Ground-state bootstrap of two planar rotors with cosine coupling

The angles φⱼ have period 2π, and nⱼ = −i ∂/∂φⱼ has no cut-off. H = n₁² + 2n₂² + V, with
  V = −4 cos(φ₁ + φ₂) − 4 cos 3φ₂.
Bound the ground energy E₀ on both sides.

Bounds are rounded outwards (lower ones down, upper ones up). Gaps and growth factors come from the printed numbers.

The ground state is invariant under (φ₁, φ₂) → (−φ₁, −φ₂). For an angle θ, write i[H, θ] = 2κm with [θ, m] = i, and V′ = i[m, V]. The stationarity of m sin tθ is the recursion 2κt⟨m cos tθ m⟩ = ⟨V′ sin tθ⟩ − ½κt³⟨cos tθ⟩. For instance, at t = 1:
  θ = φ₁ + φ₂: κ = 3, m = (n₁ + 2n₂)/3, V′ = 4 sin(φ₁ + φ₂) + 8 sin 3φ₂
    ⟨m cos θ m⟩ = (4 − 3⟨cos(φ₁ + φ₂)⟩ + 8⟨cos(φ₁ − 2φ₂)⟩ − 4⟨cos(2φ₁ + 2φ₂)⟩ − 8⟨cos(φ₁ + 4φ₂)⟩)/12
  θ = 3φ₂: κ = 18, m = (1/3)n₂, V′ = (4 sin(φ₁ + φ₂) + 12 sin 3φ₂)/3
    ⟨m cos θ m⟩ = (6 + 2⟨cos(φ₁ − 2φ₂)⟩ − 27⟨cos 3φ₂⟩ − 2⟨cos(φ₁ + 4φ₂)⟩ − 6⟨cos 6φ₂⟩)/108

For a real periodic F, H is the local energy ε = (H exp F)/exp F plus a positive form in the operators ∂ⱼ − ∂ⱼF. Take
  F = 0.5 cos(φ₁ + φ₂) + 0.2 cos 3φ₂
  ∂₁F = −0.5 sin(φ₁ + φ₂)
  ∂₂F = −0.5 sin(φ₁ + φ₂) − 0.6 sin 3φ₂
  ε = −0.735 − 2.5 cos(φ₁ + φ₂) − 0.6 cos(φ₁ − 2φ₂) − 0.4 cos 3φ₂ + 0.375 cos(2φ₁ + 2φ₂) + 0.6 cos(φ₁ + 4φ₂) + 0.36 cos 6φ₂
A sum of squares proves ε ≥ −3.8, so E₀ ≥ −3.8. With more harmonics,
  F = 0.88 cos(φ₁ + φ₂) + 0.12 cos(φ₁ − 2φ₂) + 0.16 cos 3φ₂ − 0.05 cos(2φ₁ + 2φ₂) − 0.01 cos(φ₁ + 4φ₂)
  ε = −1.47345 − 1.288 cos(φ₁ + φ₂) + 0.036 cos 3φ₁ − 0.2208 cos(2φ₁ − φ₂) + 0.2262 cos(φ₁ − 2φ₂) − 0.724 cos 3φ₂ + 0.5796 cos(2φ₁ + 2φ₂) + 0.4788 cos(φ₁ + 4φ₂) − 0.264 cos(3φ₁ + 3φ₂) + 0.0648 cos(2φ₁ − 4φ₂) + 0.2304 cos(φ₁ − 5φ₂) + 0.2124 cos 6φ₂ − 0.1752 cos(2φ₁ + 5φ₂) + 0.015 cos(4φ₁ + 4φ₂) − 0.0384 cos(φ₁ + 7φ₂) + 0.009 cos(3φ₁ + 6φ₂) + 0.00165 cos(2φ₁ + 8φ₂)
Now ε ≥ −2.95, so E₀ ≥ −2.95.

At level L, an operator O combines products of up to L of V's exponentials, and of up to L − 1 with one nⱼ. Every state has ⟨O†O⟩ ≥ 0, and the ground state is stationary and has ⟨O†[H, O]⟩ ≥ 0 too. The least and greatest ⟨H⟩ that they allow bound E₀, by exactly checked semidefinite duals. The gap is from the lower bound to the best trial energy, relative to the energy gained from V, −E₀ ≈ 2.29.

L | operators | lower, from ⟨O†O⟩ alone | lower | upper | gap | seconds
1 | 7 | −3.17 | −2.72 | none | 0.19 | 0.07
2 | 23 | −2.361 | −2.301 | 6.19 | 0.0048 | 0.2
3 | 51 | −2.2985 | −2.290114 | −0.01 | 1.4×10⁻⁵ | 1

Trial states give E₀ ≤ −1.75 (a product state) and E₀ ≤ −2.290083 (all |nⱼ| ≤ 15). With constraints left out at level 2:

restriction | lower | distance from the best trial energy grows by
only multiples of one term's angle | −2.321 | ×2.8
⟨O†[H, O]⟩ ≥ 0 only at level 1, stationarity kept | −2.339 | ×4.5
no product of two exponentials | −2.366 | ×7.0
no new operator uses φ₁ + φ₂ | −2.52 | ×21
no new operator uses 3φ₂ | −2.53 | ×22

The constraints bound other means too. The last two columns are uncertified.

mean of | certified at level 2, with ⟨H⟩ ≤ the trial energy | an optimum of ⟨O†O⟩ ≥ 0 at level 1 | product state
cos(φ₁ + φ₂) | [0.681, 0.713] | 0.73 | 0.66
cos 3φ₂ | [0.232, 0.271] | 0.40 | 0.30
n₁² | [0.329, 0.385] | 0.39 | 0.57
n₁n₂ | [0.263, 0.305] | 0.14 | 0 within 10⁻⁴
n₂² | [0.534, 0.627] | 0.48 | 0.76

Second-order perturbation theory gives −3.111, which is provably too low. The harmonic approximation min V + ½Σω, with min V ≈ −8 and ω ≈ 2.68, 12.68, gives −0.32, which is provably too high.